Delsarte–Yudin and Cohn–Woo three-point bounds for 46 particles on the sphere S³ with the long-range repulsion −r

N = 46 classical particles lie on the unit sphere in ℝ⁴, and r is the chord between two. The energy E sums −r over all 1035 pairs, and E₀ is its minimum.

Bounds are rounded outwards (lower ones down, upper ones up). The percentages that pairs and triples leave or close come from the printed bounds.

With t = x·y = 1 − r²/2, a pair has f(t) = −(2 − 2t)^(1/2). The zonal polynomials of S³ are P₁ = t, P₂ = (4t² − 1)/3, P₃ = 2t³ − t, P₄ = (16t⁴ − 12t² + 1)/5, P₅ = (16t⁵ − 16t³ + 3t)/3, P₆ = (64t⁶ − 80t⁴ + 24t² − 1)/7, … By the addition theorem, each structure factor S_k = 1 + (1/23) Σ_pairs P_k(t) is a sum of squares. For h = Σ c_k P_k,
E = 1058 c₀ − 23 h(1) + Σ_pairs (f − h) + 23 Σ_(k≥1) c_k S_k,
so E₀ ≥ 1058 c₀ − 23 h(1) if h ≤ f and c₁, c₂, … ≥ 0.

Where should h touch f? The uniform moments are ⟨t^j⟩ = 0, 1/4, 0, 1/8, 0, 5/64, 0, 7/128, … If S₁ to S_m vanished, a particle's 45 partners would have Σ t^j = 46⟨t^j⟩ − 1 = −1, 21/2, −1, 19/4, −1, 83/32, −1, 97/64, … up to j = m. Rule m, the Gauss or Radau quadrature for these sums, puts w partners at each root t of a polynomial. As f's derivatives are nonnegative, its Hermite interpolant there is an h ≤ f. Each has c_k ≥ 0, and proves E₀ ≥ 23 Σ w f. The last column is the rule's own 1 + Σ w P_(m+1)(t), which no real configuration can make negative. All entries are calculated from the unrounded t and w.
m | polynomial | t (w) | f(t) | lower bound | S_(m+1)
1 | 45t + 1 | −0.022 (45) | −1.430 | −1479.9 | −14
2 | (t + 1)(88t − 19) | −1 (8.81), 0.216 (36.19) | −2.000, −1.252 | −1447.7 | −15
3 | 82t² + 6t − 19 | −0.519 (21.83), 0.446 (23.17) | −1.743, −1.052 | −1436.11 | −7.2
4 | (t + 1)(114t² − 26t − 19) | −1 (3.04), −0.310 (24.22), 0.538 (17.74) | −2.000, −1.619, −0.9613 | −1433.68 | −7.0
5 | 32t³ + 6t² − 14t − 1 | −0.729 (10.32), −0.070 (21.55), 0.612 (13.13) | −1.860, −1.463, −0.8815 | −1432.605 | −3.3
6 | (t + 1)(208t³ − 18t² − 78t + 3) | −1 (1.27), −0.590 (13.1), 0.038 (19.25), 0.638 (11.38) | −2.000, −1.783, −1.387, −0.8503 | −1432.3743 | −1.7
7 | 128t⁴ + 80t³ − 66t² − 30t + 3 | −0.873 (3.7), −0.484 (12.92), 0.086 (17.57), 0.647 (10.81) | −1.935, −1.723, −1.352, −0.8408 | −1432.3312 | 2.9
At m = 8, the rule has a root outside (−1, 1). Rule 7 has S₉ = 5.4, S₁₀ = −1.5, S₁₁ = −1.4, S₁₂ = 1.8, S₁₃ = 0.60. Imposing S_k ≥ 0 up to k = 24 gives −1432.3211.

For an explicit h of degree 5, round the nodes to −0.7, −0.7, −0.1, −0.1, 0.6, 0.6 (doubled where h is tangent). Calculated unrounded and shown to 6 decimals, f's divided differences are
order 0: −1.843909, −1.843909, −1.48324, −1.48324, −0.894427, −0.894427
order 1: 0.542326, 0.601115, 0.6742, 0.841161, 1.118034
order 2: 0.097982, 0.121808, 0.238516, 0.395533
order 3: 0.039709, 0.089775, 0.224311
order 4: 0.038512, 0.103489
order 5: 0.049982
h = −1.843909 + 0.542326(t + 0.7) + 0.097982(t + 0.7)² + 0.039709(t + 0.7)²(t + 0.1) + 0.038512(t + 0.7)²(t + 0.1)² + 0.049982(t + 0.7)²(t + 0.1)²(t − 0.6)
= −1.414282 + 0.705717t + 0.169792t² + 0.092332t³ + 0.088494t⁴ + 0.049982t⁵
= −1.360772 + 0.767503 P₁ + 0.177122 P₂ + 0.071157 P₃ + 0.027654 P₄ + 0.009372 P₅.
Here f − h = (t + 0.7)²(t + 0.1)²(t − 0.6)² f⁽⁶⁾(ξ)/720 ≥ 0, h(1) = −0.307964 and E₀ ≥ −1432.62.

Could real particles follow rule 7? Call its shells A, B, C, D. The polynomials ℓ_a = Σ ℓ_ak P_k that are 1 on shell a and 0 on the others are 0.0621 − 0.3548 P₁ + 0.3286 P₂ − 0.8837 P₃, 0.3335 − 0.3343 P₁ + 0.421 P₂ + 1.9962 P₃, 0.3122 − 0.1478 P₁ − 1.7392 P₂ − 1.6314 P₃, 0.2923 + 0.8369 P₁ + 0.9897 P₂ + 0.5189 P₃. Sums of their products would be uniform averages, so a pair in shell c, at t, would carry 46 Σ ℓ_ak ℓ_bk P_k(t)/n_k − ℓ_a(1)δ_bc − ℓ_b(1)δ_ac triangles with the other sides a and b, where n_k = 1, 4, 9, 16 counts harmonics. The table uses the unrounded t and ℓ, and takes each triangle on one of its sides.
ab on c | Gram determinant | count
AA on A | −2.616 | −0.04
AB on A | −1.497 | 0.147
AC on A | −0.4 | −0.317
AD on A | 0.043 | 2.914
BB on A | −0.641 | −0.625
BC on A | 0.069 | 6.019
BD on A | 0.132 | 7.384
CC on A | 0.211 | 11.317
CD on A | −0.284 | 0.547
DD on A | −1.328 | −0.039
BB on B | 0.069 | 2.588
BC on B | 0.564 | 5.39
BD on B | 0.416 | 4.126
CC on B | 0.744 | 6.011
CD on B | 0.286 | 4.441
DD on B | −0.476 | 0.124
CC on C | 0.979 | 5.268
CD on C | 0.577 | 4.489
DD on C | 0.228 | 2.935
DD on D | 0.287 | 4.901
The count is negative for AA on A, AC on A, BB on A and DD on A. The count is positive, although a negative determinant forbids the triangle, for AB on A, CD on A and DD on B.

For three distinct particles x, y, z let u = x·y, v = x·z, p = y·z − uv and q = (1 − u²)(1 − v²). The zonal polynomials of the azimuths about x become Q₀ = 1, Q₁ = p, Q₂ = (3p² − q)/2, Q₃ = (5p³ − 3pq)/2, Q₄ = (35p⁴ − 30p²q + 3q²)/8, Q₅ = (63p⁵ − 70p³q + 15pq²)/8, … Averaged over triples, M_k[i, j] = 44⟨u^i v^j Q_k⟩ + ⟨u^(i+j) (1 − u²)^k⟩ is positive semidefinite, by the same addition theorem, and the Gram determinant requires q ≥ p². A semidefinite program adds this up to total degree D, and interval arithmetic verifies its bound.
D | moments | nearest shells t (w) with w > 0.06, uncertified | lower bound | seconds
14 | 146 | …, −0.6 (4.7), −0.51 (6.3), −0.14 (7.6), 0.14 (12.9), 0.65 (10.5) | −1432.3210 | 2.5
16 | 203 | …, −0.12 (7.3), 0.14 (12.3), 0.39 (0.5), 0.65 (10), 0.71 (0.4) | −1432.3171 | 7.2

The best of 1000 numerical descents has, numerically, 12 kinds of site, with t from −1 to 0.749. Its verified energy gives −1432.3171 ≤ E₀ ≤ −1432.2778. Random positions average −1405.66, so the correlation energy (the amount that the upper bound saves) is 26.62. Pairs alone leave 0.16% of the correlation energy. Triples close 0.2% of that at D = 14 and 9.2% at D = 16, leaving 0.15%.

At D = 16 the gain over pairs (uncertified) falls to 92% without M₀, 25% without M₁, 38% without M₂, 53% without M₃, 95% without M₄ and 94% without M₅. It stays above 95% without q ≥ p². These tests don't cover the other constraints. S₁ to S₁₀ are 0, 0, 0, 0, 0, 0.00065, 0.0029, 3.8, 2.9, 0 in the relaxed optimum (where 0 means under 10⁻⁴) and 0, 1.5×10⁻⁵, 2.6×10⁻⁵, 0.0046, 0.00058, 0.043, 0.044, 4.9, 0.14, 1.5 in the trial. On the trial, the certificate's slack comes from penalized triangles (62%), the S_k (11%), M₂ (8%), M₄ (7%) and smaller terms (12%). No pair's slack can exceed the gap, so interval bounds on it show that a ground state has every r ≥ 0.19.